Order of two Bloch levels at H in a body-centred cubic lattice with space group I432

A particle in the infinite continuum has H = −∇² + V, with

V = 1.5 C₁ − 2 C₂ + 1.5 C₃
C₁ = cos 2x + cos 2y + cos 2z
C₂ = cos 2x cos y cos z + cyclic
C₃ = sin 3x sin 2y sin z − sin 3x sin y sin 2z + cyclic

Lengths are in units of a/2π and energies of (2πħ/a)²/2m, for a cube of side a. Reciprocal vectors G = (h, j, l) have integer entries with h + j + l even, and |G|² = h² + j² + l².

At Bloch vector k = (1, 0, 0), sector A is even under (x, y, z) → (−x, −z, −y) and (z, −x, −y). Sector B is odd under (−x, −y, z) and (−x, z, y). Bound their lowest levels, E_A and E_B, and Δ = E_B − E_A. “+ cyclic” adds the two images, under x → y → z → x, of all the terms before it in its sum.

Bounds are rounded outwards (lower ones down, upper ones up), and each term in a sum's upper bound is rounded up. Percentages, and bounds on Δ for this V, come from the printed numbers.

Term by term V ≥ −(1.5×3 + 2×3 + 1.5×6) = −19.5, and subdividing the cell proves V ≥ v = −6.75.

Sector A has symmetrized waves of kinetic energy 1, 3, 5, …, of which seven are needed.

function | kinetic energy t | mean square
f₁ = cos x + cos y + cos z | 1 | 3/2
f₂ = cos x cos y cos z | 3 | 1/8
f₃ = cos 2x cos y + cos 2x cos z + cyclic | 5 | 3/2
f₄ = cos 3x + cos 3y + cos 3z | 9 | 3/2
f₅ = cos 2x cos 2y cos z + cyclic | 9 | 3/8
f₆ = cos 3x cos y cos z + cyclic | 11 | 3/8
f₇ = sin 4x sin 2y sin z − sin 4x sin y sin 2z + cyclic | 21 | 3/4

C₁f₁ = (1/2) f₁ + f₃ + (1/2) f₄
C₂f₁ = (3/2) f₂ + (1/2) f₃ + f₅ + (1/2) f₆
C₃f₁ = (1/2) f₇
Vf₁ = 0.75 f₁ − 3 f₂ + 0.5 f₃ + 0.75 f₄ − 2 f₅ − f₆ + 0.75 f₇

So f₁ has energy θ = 1 + 0.75 = 1.75, and squared couplings (after normalization) w₂ = 3²/12 = 0.75, w₃ = 0.5² = 0.25, w₄ = 0.75² = 0.5625, w₅ = 2²/4 = 1, w₆ = 1²/4 = 0.25 and w₇ = 0.75²/2 = 0.28125. W = V − v is nonnegative with mean 7.5 in f₁, so Cauchy–Schwarz gives W ≥ |Wf₁⟩⟨Wf₁|/⟨f₁, Wf₁⟩ (Aronszajn). This rank-one term lifts the lowest level of −∇² + v from −5.75 to at least E, for any E between that and the next level, −3.75, at which Σ w/(t + v − E) ≤ 7.5²/(E + 5.75) − 7.5. At E = −3.79 the left side is 0.75/0.04 + 0.25/2.04 + 1.5625/6.04 + 0.25/8.04 + 0.28125/18.04 ≤ 18.750 + 0.123 + 0.259 + 0.032 + 0.016 = 19.180 and the right is at least 21.198, so E_A ≥ −3.79. V averages 2.25 in f₂, so f₁ + u f₂ has energy (1.75 − 0.5 u + 0.4375 u²)/(1 + (1/12) u²), and u = 0.81 gives E_A ≤ 1.55.

Sector B starts at t = 1, 3, 5, …, of which twelve are needed.

function | t | mean square
g₁ = sin x | 1 | 1/2
g₂ = sin x cos y cos z | 3 | 1/8
g₃ = sin x cos 2y + sin x cos 2z | 5 | 1/2
g₄ = sin 3x | 9 | 1/2
g₅ = cos 2x sin 2y sin z − cos 2x sin y sin 2z | 9 | 1/4
g₆ = sin 2x cos 2y cos z + sin 2x cos y cos 2z | 9 | 1/4
g₇ = sin 3x cos y cos z | 11 | 1/8
g₈ = cos x sin 3y sin z − cos x sin y sin 3z | 11 | 1/4
g₉ = sin 3y sin 2z − sin 2y sin 3z | 13 | 1/2
g₁₀ = cos 2x sin 3y sin 2z − cos 2x sin 2y sin 3z | 17 | 1/4
g₁₁ = cos 3x sin 3y sin z − cos 3x sin y sin 3z | 19 | 1/4
g₁₂ = cos 4x sin 2y sin z − cos 4x sin y sin 2z | 21 | 1/4

C₁g₁ = −(1/2) g₁ + g₃ + (1/2) g₄
C₂g₁ = −(1/2) g₂ + (1/2) g₆ + (1/2) g₇
C₃g₁ = (1/2) g₅ − (1/2) g₈ + (1/2) g₉ − (1/2) g₁₀ + (1/2) g₁₁ − (1/2) g₁₂
Vg₁ = −0.75 g₁ + g₂ + 1.5 g₃ + 0.75 g₄ + 0.75 g₅ − g₆ − g₇ − 0.75 g₈ + 0.75 g₉ − 0.75 g₁₀ + 0.75 g₁₁ − 0.75 g₁₂

Here θ = 1 − 0.75 = 0.25, and w₂ = 1²/4 = 0.25, w₃ = 1.5² = 2.25, w₄ = 0.75² = 0.5625, w₅ = 0.75²/2 = 0.28125, w₆ = 1²/2 = 0.5, w₇ = 1²/4 = 0.25, w₈ = 0.75²/2 = 0.28125, w₉ = 0.75² = 0.5625, w₁₀ = 0.75²/2 = 0.28125, w₁₁ = 0.75²/2 = 0.28125 and w₁₂ = 0.75²/2 = 0.28125. Now W has mean 6, and E = −3.78 lies between −5.75 and −3.75. The sum is 0.25/0.03 + 2.25/2.03 + 1.34375/6.03 + 0.53125/8.03 + 0.5625/10.03 + 0.28125/14.03 + 0.28125/16.03 + 0.28125/18.03 ≤ 8.334 + 1.109 + 0.223 + 0.067 + 0.057 + 0.021 + 0.018 + 0.016 = 9.845, against 6²/1.97 − 6 ≥ 12.274, so E_B ≥ −3.78. V averages −0.75 in g₃, so g₁ + u g₃ has energy (0.25 + 3 u + 4.25 u²)/(1 + u²), and u = −0.33 gives E_B ≤ −0.24.

So far −5.33 ≤ Δ ≤ 3.55, which leaves the order open. Now let P project on a sector's n functions of least kinetic energy, listed above or not. Ritz's upper bound ignores the rest. Schur's lower bound keeps the couplings to them, but lowers V to −6.75 among them. Aronszajn's lowers W = V + 6.75 ≥ 0 to WP(PWP)⁻¹PW, and also bounds the second level, which Temple's inequality needs.

sector | n | Ritz (upper) | Schur | Aronszajn | Temple | (upper − best lower)/splitting | time
A | 1 | 1.75 | −3.90 | −3.79 | no bound | 291% | 6 ms
A | 3 | 1.52 | 0.46 | 0.59 | −2.32 | 49% | 4 ms
A | 7 | 1.318 | 1.283 | 1.284 | 1.148 | 1.8% | 4 ms
A | 16 | 1.2960 | 1.2935 | 1.2936 | 1.2748 | 0.13% | 6 ms
A | 37 | 1.294082 | 1.294058 | 1.294059 | 1.293636 | 0.0012% | 11 ms
B | 1 | 0.25 | −3.85 | −3.78 | no bound | 212% | 4 ms
B | 5 | −0.28 | −1.01 | −0.91 | −2.70 | 33% | 5 ms
B | 12 | −0.47 | −0.69 | −0.68 | −1.22 | 11% | 7 ms
B | 30 | −0.6041 | −0.6122 | −0.6118 | −0.6687 | 0.40% | 11 ms
B | 74 | −0.61035 | −0.61066 | −0.61065 | −0.61466 | 0.016% | 26 ms
B | 165 | −0.6106191 | −0.6106212 | −0.6106212 | −0.6106691 | 0.00011% | 85 ms

Hence −1.9047032 ≤ Δ ≤ −1.9046781, and B is lower. Among all the levels at this k (uncertified), E_A is band 7 and E_B is shared by bands 1 to 3.

First-order perturbation theory gives Δ = −1.5. Second order gives 1.75 − 0.75/2 − 0.25/4 − 1.5625/8 − 0.25/10 − 0.28125/20 ≈ 1.078 for A, which is provably too low, by about 11% of |Δ|. For B it gives 0.25 − 0.25/2 − 2.25/4 − 1.34375/8 − 0.53125/10 − 0.5625/12 − 0.28125/16 − 0.28125/18 − 0.28125/20 ≈ −0.753, which is provably too low, by about 7.5% of |Δ|.

By Hellmann–Feynman, ⟨C⟩ is a level's slope in that term's amplitude. The means in the converged states are uncertified, and the last column is proved.

term | mean in f₁ | in state A | in g₁ | in state B | Δ without the term
C₁ | 1/2 | 0.15 | −1/2 | −1.17 | [0.624, 0.625]
C₂ | 0 | 0.13 | 0 | 0.10 | [−1.61, −1.60]
C₃ | 0 | −0.03 | 0 | −0.25 | [−1.74, −1.73]

Removing C₁ reverses the order.